BHe⁶⁺ at a bond length of 0.25: finding a lower bound with a short, complete proof

An electron moves around two fixed nuclei on the z axis: A, of charge 5, at z = −0.125, and B, of charge 2, at z = 0.125. The boron nucleus is A, not B. The electron's distances are a from A and b from B. E is the ground-state energy. In atomic units, without the constant Coulomb energy between A and B,
  H = −∇²/2 + V, with V = −5/a − 2/b.
A large variational calculation gives a computed E, which guides the searches but is not used in the proofs. The task is to prove a lower bound without a basis set, and to find an upper bound.

The configurations are |a − b| ≤ 0.25 ≤ a + b. Let c = (a² + b² − 0.0625)/(2ab), the cosine of the angle between the directions to A and B. The lowest state is unique and has no nodes, so it is a function of a and b. With Δ = ∇²,
  |∇a|² = 1, |∇b|² = 1, ∇a·∇b = c, Δa = 2/a, Δb = 2/b.

The local energy of φ = exp(−S) is
  W = Hφ/φ = V + ΔS/2 − |∇S|²/2.
For any state ψ of this form, integration by parts gives ⟨ψ|H − W|ψ⟩ = ∫|∇ψ − ψ∇φ/φ|²/2 ≥ 0, so E ≥ inf W (Barta's inequality). Here S must be finite inside the region. It may have cusps, but no kink across a surface, which would add a delta function to W. To be checked by hand, the proof must be short, so allow at most 25 terms in the numerator of W minus a constant, as one fraction in a and b. Limits are for ε → 0⁺. Proved bounds are rounded outwards, the window comes from the printed bounds, and its percentage is rounded up.

A beam search adds simple terms to S one at a time, within that limit, with constants sized from the variational calculation. At each step it keeps up to three forms of S, judged by their gap to the computed E and the length of the numerator, and in all it tries about 70. The steps below retrace the start of the winning form, and show in hindsight that all but the last fall short of the final bound. Each new term is compared with others that are picked afterwards, from those that do clearly worse, or from the best few of those that are too long for the search.

Start with S = αa + βb, for which
  W = (α − 5)/a + (β − 2)/b − α²/2 − β²/2 − αβc.
A search over simple configurations finds a few that bound inf W from above.
  At a = 0.25 + ε, b = ε (at B), εW tends to C₁ = β − 2, which must not be negative.
  At a = ε, b = 0.25 + ε (at A), εW tends to C₂ = α − 5, which must not be negative.
  At a = 0.2, b = 0.45 (on the axis, on the side of A), W is W₁ = −α²/2 − αβ − β²/2 + 5α + 20β/9 − 265/9.
So inf W ≤ W₁ + 43C₁/9 + 2C₂ = −α²/2 − αβ − β²/2 + 7α + 7β − 49 = −49/2 − (α + β − 7)²/2. Whatever the coefficients, that is at most −24.5.

Some candidates for a term γf, with all the coefficients optimized (computed):
  f | terms in the numerator | best γ | inf W
  ln(0.75 − a + b) | 15 | 1.6 | −20.2
  ab/(0.2 + ab) | 32 | 0.92 | −22.3
  1/(a + b) | 24 | no gain (meaning under about 1% of what is left to gain)
  a/(0.3 + b) | 21 | −0.59 | −23.2
  (a − b)⁴ | 37 | −11 | −21.4
The winning form has f = ln(0.75 − a + b), for which Δf = −2/(a(0.75 − a + b)) + 2/(b(0.75 − a + b)) + 2(c − 1)/(0.75 − a + b)², so that S = αa + βb + γ ln(0.75 − a + b).
The winning form has one more term, ln(0.2 + b), which raises inf W to about −20.02 (computed). But no short proof is found beyond this step, so stop here.
This step's optimum has α ≈ 6.67, β ≈ −0.666 and γ ≈ 1.57, and gives inf W ≈ −20.17. To leave room to round the coefficients, aim for E ≥ −20.2. No short proof of that is found, nor of E ≥ −20.4, so settle for E ≥ −20.6.

Round the coefficients to fractions one at a time, optimizing the rest again. Repeat with larger denominators, and keep the shortest proof found. With S = 20a/3 − 2b/3 + 3 ln(0.75 − a + b)/2,
  ∂S/∂a = 20/3 − 3/(2(0.75 − a + b)) = 2(21 − 40a + 40b)/(3(3 − 4a + 4b))
  ∂S/∂b = 3/(2(0.75 − a + b)) − 2/3 = 4(3 + 2a − 2b)/(3(3 − 4a + 4b))
  ΔS = 40/(3a) − 4/(3b) − 3/(a(0.75 − a + b)) + 3/(b(0.75 − a + b)) + 3(c − 1)/(0.75 − a + b)²
Multiply W + 20.6 by D = 180ab(3 − 4a + 4b)², which is positive, one part at a time:
  D(V + 20.6) = −3240a − 8100b + 8640a² + 46332ab − 21600b² − 5760a³ − 91872a²b + 112032ab² − 14400b³ + 59328a³b − 118656a²b² + 59328ab³
  DΔS/2 = −135 + 2160a + 7560b + 720a² − 27360ab + 26640b² − 1920a³ + 23040a²b − 40320ab² + 19200b³
  D|∇S|²/2 = 40ab(21 − 40a + 40b)² + 5(21 − 40a + 40b)(3 + 2a − 2b)(−1 + 16a² + 16b²) + 160ab(3 + 2a − 2b)²
    = −315 + 390a − 390b + 5440a² + 18280ab + 5440b² − 6240a³ − 59040a²b + 59040ab² + 6240b³ − 6400a⁴ + 77440a³b − 142080a²b² + 77440ab³ − 6400b⁴
  N = D(W + 20.6) = 180 − 1470a − 150b + 3920a² + 692ab − 400b² − 1440a³ − 9792a²b + 12672ab² − 1440b³ + 6400a⁴ − 18112a³b + 23424a²b² − 18112ab³ + 6400b⁴
Put a = 1/4 − v/4 + w and b = v/4 + w, with 0 ≤ v ≤ 1 and w ≥ 0. Then
  N = 60 − 373v − 252w + 1067v² − 504vw + 1872w² − 917v³ − 252v²w + 3744vw² + 283v⁴ + 1872v²w²
Rounding each coefficient down gives N ≥ Q, where
  Q = 60 − 373v − 252w + 1060v² − 504vw + 1870w² − 917v³ − 252v²w + 3740vw² + 283v⁴ + 1870v²w²
    Its terms come closest to cancelling near v = 0.3, w = 0.07, so try simple squares, including some that are small there, and choose among them by linear programming:
    = 11(2 − 8v + 7v²)²/2 + 41(1 − v)(2 − 7v)²/6 + 21(1 + 2v)(1 − 12w)²/2 + 33v(4w − v)² + 1/6 + 2v/3 + 167v²/6 + 358w² + 5v³/6 + 12v²w + 188vw² + 27v⁴/2 + 1870v²w²
In the final forms, every term is a product of squares and of factors that are nonnegative in the allowed ranges, so W ≥ −20.6 everywhere, and E ≥ −20.6.

For an upper bound, try ψ = P exp(−S), with S = α(a + b) and P a polynomial. With the parameters optimized (computed), a constant polynomial gives −18.493.
For one more term in it, 13 candidates are tried. The best, and a few of those that do clearly worse, would give:
  (a + b)²: −18.496
  ab: −18.502
  b²: −19.593
  a²: −18.658
Keep b².

Take S = 14(a + b)/3 and P = 1 + 13b². By the variational principle E ≤ ⟨WP² + |∇P|²/2⟩/⟨P²⟩, where ⟨X⟩ is the mean of X with weight exp(−2S). Here
  W = V + ΔS/2 − |∇S|²/2 = −1/(3a) + 8/(3b) − 196(1 + c)/9
  P² = 1 + 26b² + 169b⁴
  |∇P|²/2 = 338b²
Put a = 0.125(λ + μ) and b = 0.125(λ − μ). The volume element is proportional to λ² − μ², with μ from −1 to 1 and λ from 1 to ∞. Every integrand is then a polynomial times exp(−kλ), and the integrals Aₙ of λⁿ exp(−kλ) obey Aₙ = A₀ + nAₙ₋₁/k. This gives ⟨1/a⟩ = 840/139, ⟨1/b⟩ = 840/139, ⟨b²/a⟩ ≈ 0.3496, ⟨b⟩ ≈ 0.2237, ⟨c⟩ = 41/139, ⟨b²⟩ ≈ 0.06128, ⟨b⁴/a⟩ ≈ 0.03265, ⟨b³⟩ ≈ 0.01966, ⟨b²c⟩ ≈ 0.03457, ⟨b⁴⟩ ≈ 0.007213 and ⟨b⁴c⟩ ≈ 0.005427.
With the exact means, ⟨P²⟩ ≈ 3.81231 and ⟨WP² + |∇P|²/2⟩ ≈ −74.6855, which proves E ≤ −19.590.

Together, −20.6 ≤ E ≤ −19.590, a window of 1.01. The continuum starts at 0, so the state is bound, and the window is at most 5.2% of its binding energy.